Ground-state bootstrap of a soft mode with three components

On the whole of ℝ³, with ħ = 1, H = ½(p_x² + p_y² + p_z²) + V and
  V = −0.5(x² + y² + z²) − (x² + y² + z²)² + 0.5(x²y² + x²z² + y²z²) + 0.25(x² + y² + z²)³.
Bound the ground energy E₀ on both sides.

Bounds, including derived ones, are rounded outwards (lower ones down, upper ones up). Widths and growth factors come from the printed numbers, and keep two significant digits.

Expanded, V = 0.25x⁶ + 0.75x⁴y² + 0.75x⁴z² + 0.75x²y⁴ + 1.5x²y²z² + 0.75x²z⁴ + 0.25y⁶ + 0.75y⁴z² + 0.75y²z⁴ + 0.25z⁶ − x⁴ − 1.5x²y² − 1.5x²z² − y⁴ − 1.5y²z² − z⁴ − 0.5x² − 0.5y² − 0.5z². The ground state is invariant under z → −z, y → −y, x → −x, (y, z) → (z, y) and (x, y) → (y, x). The partial derivatives of V are
  V_x = 1.5x⁵ + 3x³y² + 3x³z² + 1.5xy⁴ + 3xy²z² + 1.5xz⁴ − 4x³ − 3xy² − 3xz² − x
  V_y = 1.5x⁴y + 3x²y³ + 3x²yz² + 1.5y⁵ + 3y³z² + 1.5yz⁴ − 3x²y − 4y³ − 3yz² − y
  V_z = 1.5x⁴z + 3x²y²z + 3x²z³ + 1.5y⁴z + 3y²z³ + 1.5z⁵ − 3x²z − 3y²z − 4z³ − z
Stationarity, ⟨[H, O]⟩ = 0, gives
  O = xp_x: ⟨p_x²⟩ = 1.5⟨x⁶⟩ + 3⟨x⁴y²⟩ + 3⟨x⁴z²⟩ + 1.5⟨x²y⁴⟩ + 3⟨x²y²z²⟩ + 1.5⟨x²z⁴⟩ − 4⟨x⁴⟩ − 3⟨x²y²⟩ − 3⟨x²z²⟩ − ⟨x²⟩
So E₀ = ⟨ε⟩, with ε = x⁶ + 3x⁴y² + 3x⁴z² + 3x²y⁴ + 6x²y²z² + 3x²z⁴ + y⁶ + 3y⁴z² + 3y²z⁴ + z⁶ − 3x⁴ − 4.5x²y² − 4.5x²z² − 3y⁴ − 4.5y²z² − 3z⁴ − x² − y² − z².

Every state has ⟨O†O⟩ ≥ 0, and the ground state also has ⟨O†[H, O]⟩ ≥ 0, as O cannot lower its energy. For O = ∂_x + W, with a polynomial W, these are ⟨P⟩ ≥ 0 and ⟨N⟩ ≥ 0, where
  P = xV_x + W² − W_x, N = ½V_xx − 2WV_x + 0.5|∇W|², and likewise in the other variables.

From below:
  O = ∂_x − 0.86x + 0.52x³ + 0.73xy² + 0.73xz²: P₁ = 1.7704x⁶ + 3.7592x⁴y² + 3.7592x⁴z² + 2.0329x²y⁴ + 4.0658x²y²z² + 2.0329x²z⁴ − 4.8944x⁴ − 4.2556x²y² − 4.2556x²z² − 1.8204x² − 0.73y² − 0.73z² + 0.86
  O = ∂_y − 0.86y + 0.73x²y + 0.52y³ + 0.73yz²: P₂ = 2.0329x⁴y² + 3.7592x²y⁴ + 4.0658x²y²z² + 1.7704y⁶ + 3.7592y⁴z² + 2.0329y²z⁴ − 4.2556x²y² − 4.8944y⁴ − 4.2556y²z² − 0.73x² − 1.8204y² − 0.73z² + 0.86
  O = ∂_z − 0.86z + 0.73x²z + 0.73y²z + 0.52z³: P₃ = 2.0329x⁴z² + 4.0658x²y²z² + 3.7592x²z⁴ + 2.0329y⁴z² + 3.7592y²z⁴ + 1.7704z⁶ − 4.2556x²z² − 4.2556y²z² − 4.8944z⁴ − 0.73x² − 0.73y² − 1.8204z² + 0.86
  ε − 0.5P₁ − 0.5P₂ − 0.5P₃ = 0.1148x⁶ + 0.10395x⁴y² + 0.10395x⁴z² + 0.10395x²y⁴ − 0.0987x²y²z² + 0.10395x²z⁴ + 0.1148y⁶ + 0.10395y⁴z² + 0.10395y²z⁴ + 0.1148z⁶ − 0.5528x⁴ − 0.2444x²y² − 0.2444x²z² − 0.5528y⁴ − 0.2444y²z² − 0.5528z⁴ + 0.6402x² + 0.6402y² + 0.6402z² − 1.29
This equals −1.37 + Σ vᵀGv, where the positive pivots of G's Gaussian elimination show that it is a sum of squares:
  v = (z², y², x², 1), G = [0.0092, 0.0078, 0.0078, −0.0254; 0.0078, 0.0072, 0.0068, −0.0214; 0.0078, 0.0068, 0.0072, −0.0214; −0.0254, −0.0214, −0.0214, 0.08], pivots ≈ 0.0092, 5.9×10⁻⁴, 5.3×10⁻⁴, 0.0098
  v = (xy², x³, x), G = [0.10395, 0.051975, −0.129; 0.051975, 0.1148, −0.28; −0.129, −0.28, 0.683], pivots ≈ 0.10, 0.089, 1.1×10⁻⁵
  v = (y³, y), G = [0.1148, −0.28; −0.28, 0.683], pivots ≈ 0.11, 7.3×10⁻⁵
  v = (z³, y²z, x²z, z), G = [0.1148, 0.051975, 0.051975, −0.281; 0.051975, 0.10395, −0.04935, −0.13; 0.051975, −0.04935, 0.10395, −0.13; −0.281, −0.13, −0.13, 0.691], pivots ≈ 0.11, 0.080, 0.014, 0.0011
Hence E₀ ≥ −1.37.

From above:
  O = ∂_x + 2x: N₄ = −6x⁶ − 12x⁴y² − 12x⁴z² − 6x²y⁴ − 12x²y²z² − 6x²z⁴ + 19.75x⁴ + 16.5x²y² + 16.5x²z² + 0.75y⁴ + 1.5y²z² + 0.75z⁴ − 2x² − 1.5y² − 1.5z² + 1.5
  O = ∂_y + 2y: N₅ = −6x⁴y² − 12x²y⁴ − 12x²y²z² − 6y⁶ − 12y⁴z² − 6y²z⁴ + 0.75x⁴ + 16.5x²y² + 1.5x²z² + 19.75y⁴ + 16.5y²z² + 0.75z⁴ − 1.5x² − 2y² − 1.5z² + 1.5
  O = ∂_z + 2z: N₆ = −6x⁴z² − 12x²y²z² − 12x²z⁴ − 6y⁴z² − 12y²z⁴ − 6z⁶ + 0.75x⁴ + 1.5x²y² + 16.5x²z² + 0.75y⁴ + 16.5y²z² + 19.75z⁴ − 1.5x² − 1.5y² − 2z² + 1.5
  −ε − 0.2N₄ − 0.2N₅ − 0.2N₆ = 0.2x⁶ + 0.6x⁴y² + 0.6x⁴z² + 0.6x²y⁴ + 1.2x²y²z² + 0.6x²z⁴ + 0.2y⁶ + 0.6y⁴z² + 0.6y²z⁴ + 0.2z⁶ − 1.25x⁴ − 2.4x²y² − 2.4x²z² − 1.25y⁴ − 2.4y²z² − 1.25z⁴ + 2x² + 2y² + 2z² − 0.9
This equals −0.9 + Σ vᵀGv:
  v = (xz², xy², x³, x), G = [0.24, 0.2, 0.18, −0.6; 0.2, 0.24, 0.18, −0.6; 0.18, 0.18, 0.2, −0.625; −0.6, −0.6, −0.625, 2], pivots ≈ 0.24, 0.073, 0.053, 0.023
  v = (yz², y³, x²y, y), G = [0.24, 0.18, 0.2, −0.6; 0.18, 0.2, 0.18, −0.625; 0.2, 0.18, 0.24, −0.6; −0.6, −0.625, −0.6, 2], pivots ≈ 0.24, 0.065, 0.059, 0.023
  v = (z³, y²z, x²z, z), G = [0.2, 0.18, 0.18, −0.625; 0.18, 0.24, 0.2, −0.6; 0.18, 0.2, 0.24, −0.6; −0.625, −0.6, −0.6, 2], pivots ≈ 0.20, 0.078, 0.059, 0.023
Hence E₀ ≤ 0.9.

Give weight 1 to x, y and z and weight 3 to each momentum. Both conditions, for all O up to a total weight, and stationarity, for products of two such O, form a semidefinite program in the moments. Its least and greatest ⟨H⟩ bound E₀, and its duals are checked exactly. The width between the bounds is relative to the zero-point energy, E₀ − min V ≈ 2.82.

constraints | free moments | lower | upper | width | seconds
⟨V⟩ with position moments only | 6 | −3.7628 | none | — | 0.05
weight 3, without ⟨O†[H, O]⟩ ≥ 0 | 6 | −1.31 | none | — | 0.1
weight 3 (23 operators) | 8 | −1.31 | 0.61 | 0.68 | 0.1
weight 4 (47 operators) | 16 | −1.15 | −0.29 | 0.30 | 0.3
weight 5 (86 operators) | 26 | −0.971 | −0.66 | 0.11 | 0.6
weight 6 (150 operators) | 40 | −0.9510 | −0.910 | 0.015 | 1
weight 7 (249 operators) | 61 | −0.945511 | −0.945375 | 4.8×10⁻⁵ | 4
weight 8 (393 operators) | 88 | −0.94545302 | −0.9454506 | 8.6×10⁻⁷ | 17
weight 9 (602 operators) | 123 | −0.94545214 | −0.94545211 | 1.1×10⁻⁸ | 46

Trial states give E₀ ≤ −0.54 (Hartree product) and E₀ ≤ −0.945421 (34 oscillator states a variable). The bootstrap's upper bound passes the first at weight 5.

With constraints left out at weight 7, each bound's distance from the opposite end of the best interval, [−0.94545214, −0.94545211], grows by the factor in brackets:

restriction | lower | upper
momenta appear in no product | −1.002 (×960) | 0.05 (×13000)
no product of two momenta | −0.94613 (×12) | −0.83 (×1500)
no O above weight 3 mixes variables | −1.07 (×2100) | 0.47 (×18000)
⟨O†[H, O]⟩ ≥ 0 only to weight 6, stationarity kept | −0.94569 (×4.0) | −0.9444 (×14)
⟨O†O⟩ only to weight 6 | −0.9470 (×26) | −0.94508 (×4.8)

The same constraints bound other means. The further columns are uncertified.

mean of | certified at weight 7 | a loose optimum at weight 3, without ⟨O†[H, O]⟩ ≥ 0 | Hartree product state
x² | [0.67891, 0.67906] | 0.73 | 0.55
x²y² | [0.31864, 0.31871] | 0.13 | 0.30
x⁴ | [1.09059, 1.09085] | 1.77 | 0.69
p_x² | [0.65099, 0.65127] | 0.70 | 0.58

The covariance of x² and y² is in [−0.14249, −0.14220], so they are anticorrelated. O = x − 0.08x³ − 0.11xy² − 0.11xz² has zero mean, ⟨O[H, O]⟩ ≤ 0.2685 and ⟨O²⟩ ≥ 0.4064, so E₁ − E₀ ≤ 0.661 (diagonalization gives 0.650). The harmonic approximation min V + ½Σω, with min V ≈ −3.763 and ω ≈ 1.70, 1.70, 5.21, gives 0.542, which is provably too high.